Three lower bounds compared for a sextic potential on the line

(a) A particle on the line has H = −d²/dx² + V with V = x⁶ + x⁴ + x² (ħ²/2m = 1). E₀ is its lowest energy. Bound E₀ by a solvable potential, by a factorization and by Temple's inequality.
(b) As in (a), with V = x⁶ + 9x⁴ + x².

Bounds are rounded outwards (lower ones down, upper ones up), and energy variances are rounded up. Gaps, percentages and ratios of misses come from the rounded numbers as printed.

(a) The ground state has no node, so work among even states. By symmetry all formulas are written for x > 0.

The harmonic potential V₀ = 9x²/4 has levels eₙ = (3/2)(4n + 1). Since
  V − V₀ + 3/10 = x⁶ + x⁴ − 5x²/4 + 3/10 = x²(x² − 1/2)² + 2(x² − 3/8)² + 3/160 ≥ 0
min–max gives E₀ ≥ 3/2 − 3/10 = 6/5.

For real W(x), integrating ‖ψ′ + Wψ‖² by parts gives H = A†A + U, with A = d/dx + W and U = V + W′ − W² (W(0) = 0 leaves no boundary term). As A†A ≥ 0, E₀ ≥ inf U, and a number lies under U if the difference can be written with no negative term. With W = bx³ + ax, U = (1 − b²)x⁶ + (1 − 2ab)x⁴ + (−a² + 3b + 1)x² + a, and inf U is largest near a = 1.58 and b = 0.611. For W = 5x³/8 + 63x/40,
  W′ = 15x²/8 + 63/40 and W² = 25x⁶/64 + 63x⁴/32 + 3969x²/1600
  U = 39x⁶/64 − 31x⁴/32 + 631x²/1600 + 63/40
  U − 63/40 = 39x⁶/64 − 31x⁴/32 + 631x²/1600 = (39/64)x²(x² − 31/39)² + 73x²/7800 ≥ 0
so E₀ ≥ 63/40 = 1.575.

Let E₁ be the next level in this sector. The harmonic potential V₀ = 4x² has levels eₙ = 2(4n + 1). Since
  V − V₀ + 11/8 = x⁶ + x⁴ − 3x² + 11/8 = (x² − 3/4)²(x² + 19/8) + x⁴/8 + 5/128 ≥ 0
min–max gives E₁ ≥ 10 − 11/8 = 69/8. If E₁ ≥ ρ, then (H − E₀)(H − ρ) ≥ 0, so a state of mean energy η < ρ and variance σ² gives Temple's bounds η − σ²/(ρ − η) ≤ E₀ ≤ η.

For ψ = φ = e^(−5x²/4), (H − 5/2)ψ = (x⁶ + x⁴ − 21x²/4)φ. Averaging over the normalized φ², ⟨xⁿ⁺²⟩/⟨xⁿ⟩ = (n + 1)/5, so ⟨x²⟩ = 1/5, ⟨x⁴⟩ = 3/25, ⟨x⁶⟩ = 3/25, ⟨x⁸⟩ = 21/125, ⟨x¹⁰⟩ = 189/625 and ⟨x¹²⟩ = 2079/3125. Then
  (ψ, (H − 5/2)ψ) = ⟨x⁶ + x⁴ − 21x²/4⟩ = 3/25 + 3/25 − 21/20 = −81/100
  ‖(H − 5/2)ψ‖² = ⟨x¹² + 2x¹⁰ − 19x⁸/2 − 21x⁶/2 + 441x⁴/16⟩ = 2079/3125 + 378/625 − 399/250 − 63/50 + 1323/400 = 86079/50000
so η = 5/2 − 81/100 = 169/100 and σ² = 86079/50000 − (81/100)² < 1.07. Thus E₀ ≥ 169/100 − 1.07/(69/8 − 169/100) > 1.535.

So 1.575 ≤ E₀ ≤ 1.690, a gap of 7.1% of the zero-point energy. Numerically (uncertified) E₀ ≈ 1.6149. On the same scale the lower bounds 1.200, 1.575 and 1.535 miss it by 26%, 2.5% and 4.9%, and the upper by 4.7%. Here the factorization comes 0.0799/0.0399 ≈ 2.0 times closer than Temple's inequality.

(b) The harmonic potential V₀ = 4x² has levels eₙ = 2(4n + 1). Since
  V − V₀ + 1/4 = x⁶ + 9x⁴ − 3x² + 1/4 = 9(x² − 1/6)² + x⁶ ≥ 0
min–max gives E₀ ≥ 2 − 1/4 = 7/4.

With W = kx³ + bx² + ax, U = (1 − k²)x⁶ − 2bkx⁵ + (−2ak − b² + 9)x⁴ − 2abx³ + (−a² + 3k + 1)x² + 2bx + a, and inf U is largest near a = 2.35, b = 0.390 and k = 0.982. For W = 14x³/15 + 13x²/30 + 7x/3,
  W′ = 14x²/5 + 13x/15 + 7/3 and W² = 196x⁶/225 + 182x⁵/225 + 1363x⁴/300 + 91x³/45 + 49x²/9
  U = 29x⁶/225 − 182x⁵/225 + 1337x⁴/300 − 91x³/45 − 74x²/45 + 13x/15 + 7/3
  U − 7/3 = x(x − 3/5)²[(x − 5)²(29x/225 + 13/135) + 499x²/1215 + 97x/81] + 3878x⁵/30375 + 3079x⁴/202500 ≥ 0
so E₀ ≥ 7/3 > 2.333.

The harmonic potential V₀ = 16x² has levels eₙ = 4(4n + 1). Since
  V − V₀ + 47/8 = x⁶ + 9x⁴ − 15x² + 47/8 = (x² − 3/4)²(x² + 83/8) + x⁴/8 + 5/128 ≥ 0
min–max gives E₁ ≥ 20 − 47/8 = 113/8.

For ψ = φ = e^(−7x²/4), (H − 7/2)ψ = (x⁶ + 9x⁴ − 45x²/4)φ. Averaging over the normalized φ², ⟨xⁿ⁺²⟩/⟨xⁿ⟩ = (n + 1)/7, so ⟨x²⟩ = 1/7, ⟨x⁴⟩ = 3/49, ⟨x⁶⟩ = 15/343, ⟨x⁸⟩ = 15/343, ⟨x¹⁰⟩ = 135/2401 and ⟨x¹²⟩ = 1485/16807. Then
  (ψ, (H − 7/2)ψ) = ⟨x⁶ + 9x⁴ − 45x²/4⟩ = 15/343 + 27/49 − 45/28 = −1389/1372
  ‖(H − 7/2)ψ‖² = ⟨x¹² + 18x¹⁰ + 117x⁸/2 − 405x⁶/2 + 2025x⁴/16⟩ = 1485/16807 + 2430/2401 + 1755/686 − 6075/686 + 6075/784 = 686205/268912
so η = 7/2 − 1389/1372 = 3413/1372 and σ² = 686205/268912 − (1389/1372)² < 1.53. Thus E₀ ≥ 3413/1372 − 1.53/(113/8 − 3413/1372) > 2.356.

So 2.356 ≤ E₀ ≤ 2.488, a gap of 5.4% of the zero-point energy. Numerically (uncertified) E₀ ≈ 2.4262. On the same scale the lower bounds 1.750, 2.333 and 2.356 miss it by 28%, 3.8% and 2.9%, and the upper by 2.5%. Here Temple's inequality comes 0.0932/0.0702 ≈ 1.3 times closer than the factorization.